An off-centre donor in a parabolic well

The confinement has ω_z = 1. In effective atomic units and without spin, H = ½p² + ½(z − 0.5)² − 1/r. Enclose E, the lowest level with L_z = m = 1, in the 3D continuum.

Bounds, including intermediate ones, are rounded outwards (lower ones down, upper ones up). Gaps and percentages come from the printed numbers.

Expanded, H = H₀ − 1/r with H₀ = ½p² + ½z² − ½z + 0.125. Its spectrum in the sector starts at E₀ = 0.5·1 = 0.5.

Dropping the harmonic terms leaves the Coulomb level n = 2, so E ≥ −1/8. Giving 0.285p² to the attraction puts its level n = 2 at −0.125/0.57. Then H₀ − 0.285p² starts at 0.5·√0.43 ≥ 0.3278. Together, E ≥ 0.1085. From above, the trial function r e^(−λr) with nℓ = 2p has ⟨H⟩ = 0.5λ² − 0.5λ + 0.125 + 0.75/λ², and λ = 1.3 gives E ≤ 0.7638.

To prove E ≥ ε, show that H − ε has no negative eigenvalue. For a share t of the kinetic energy, write H − ε = [t(p² + λ²)/2 − 1/r] + W. The bracket is diagonal in the Sturmians, which are Coulomb functions with the common exponent λ and ⟨1/r⟩ = 1. Its entries are tλn − 1, with n = radial nodes + ℓ + 1, so only the first few are negative. If W ≥ 0, then W ≥ WP(PWP)⁻¹PW for any projector P (Aronszajn), and with P on a few Sturmians that leaves a finite matrix. For one function φ, with w = ⟨s, Wφ⟩ on each Sturmian s, the determinant changes sign, so that one negative eigenvalue is lifted, if ⟨φ, Wφ⟩ + Σw²/(tλn − 1) < 0. Sturmians left out of a table have w = 0.

Take t = 0.52, λ = 0.9 and ε = 0.13. Then H₀ − 0.26p² starts at 0.5·√0.48 ≥ 0.34641. That is at least ε + tλ²/2 = 0.3406, so W ≥ 0. For the single Sturmian φ with nℓ = 2p,
  Wφ = [0.864/r − 0.41 + ½z² − ½z]φ.
The table has each operator's element between s and φ at λ = 1. By scaling, w is their sum with the weights −0.41/0.9 ≈ −0.45556, 0.5/0.9³ ≈ 0.68587 and −0.5/0.9² ≈ −0.61728, plus 0.864 for s = φ.
s (nℓ) | overlap | z² | z | w | tλn − 1 | w²/(tλn − 1)
2p | 2 | 3 | 0 | 2.010 | −0.064 | −63.13
3p | −1 | −9/2 | 0 | −2.631 | 0.404 | 17.13
3d | 0 | 0 | 3 | −1.852 | 0.404 | 8.490
4p | 0 | 9√10/10 | 0 | 1.952 | 0.872 | 4.370
4d | 0 | 0 | −√6/2 | 0.7560 | 0.872 | 0.6554
4f | 0 | 8√15/5 | 0 | 4.250 | 0.872 | 20.71
5p | 0 | −3√5/10 | 0 | −0.4601 | 1.34 | 0.1580
5f | 0 | −2√30/5 | 0 | −1.503 | 1.34 | 1.686
The last column and ⟨φ, Wφ⟩ = 2.010 add up to −7.9 < 0. That lifts the bracket's only negative entry, so E ≥ 0.13.

Now P takes all Sturmians with n ≤ N. The upper bound is Rayleigh–Ritz's in the same shells, with its own λ, and both are checked in interval arithmetic.
N | functions | λ | t | lower | upper | gap/binding | seconds, given λ
2 | 1 | 1.5 | 0.26 | 0.13 | 0.77 | 3.4 | 0.01
3 | 3 | 1.2 | 0.32 | 0.18 | 0.57 | 2.1 | 0.01
4 | 6 | 1.4 | 0.23 | 0.19 | 0.46 | 1.4 | 0.01
6 | 15 | 1.4 | 0.2 | 0.240 | 0.370 | 0.69 | 0.01
8 | 28 | 1.4 | 0.185 | 0.268 | 0.338 | 0.37 | 0.02
11 | 55 | 2 | 0.092 | 0.291 | 0.3182 | 0.14 | 0.02
15 | 105 | 2.5 | 0.057 | 0.3059 | 0.3133 | 0.039 | 0.03
21 | 210 | 2.5 | 0.055 | 0.3108 | 0.31200 | 0.0064 | 0.08
29 | 406 | 3 | 0.039 | 0.311781 | 0.311865 | 4.5e-4 | 0.2
37 | 666 | 3 | 0.039 | 0.3118510 | 0.3118576 | 3.5e-5 | 0.8
The binding energy obeys 0.1881424 ≤ E₀ − E ≤ 0.1881490, and relative gaps use its lower end. The earlier lower bounds fall short of the best upper one by 232% (free atom), 108% (shared kinetic energy) and 96.7% (one-function projection). For a host like CdTe (mass 0.1, permittivity 10) the energy unit is 27.2 meV, so this level lies about 5.12 meV below E₀.

Keeping only the lowest angular momenta, at N = 21 and the same λ, with t searched afresh:
max ℓ | its weight in ψ at N = 37 (uncertified) | lower | upper
1 | 0.6882 | 0.02 | 0.70
2 | 0.0522 | 0.12 | 0.54
3 | 0.1517 | 0.17 | 0.45
4 | 0.0292 | 0.218 | 0.389
5 | 0.0404 | 0.235 | 0.365

The best Ritz function's moments (uncertified), with the first trial's in brackets, are ⟨1/r⟩ ≈ 0.343 (0.650), ⟨x² + y²⟩ ≈ 15.3 (3.55), ⟨z²⟩ ≈ 0.714 (0.888) and ⟨z⟩ ≈ 0.475 (0).

Varying a factor on the confining frequencies:
factor | E₀ | binding at least | at most
0.3 | 0.15 | 0.17191 | 0.17192
0.7 | 0.35 | 0.18410 | 0.18412
1 | 0.5 | 0.18814 | 0.18815
1.4 | 0.7 | 0.19122 | 0.19183

The sector's lowest level of H + gz is concave in g, and its slope is the mean ⟨z⟩. So the chords between lower bounds at ±g and E ≤ 0.3118576 enclose that mean.
g | lower at g | lower at −g | mean ≥ | ≤
0.1 | 0.3545270 | 0.2595591 | 0.426 | 0.523
0.01 | 0.3165502 | 0.3070556 | 0.469 | 0.481
0.002 | 0.3127985 | 0.3108996 | 0.4704 | 0.4790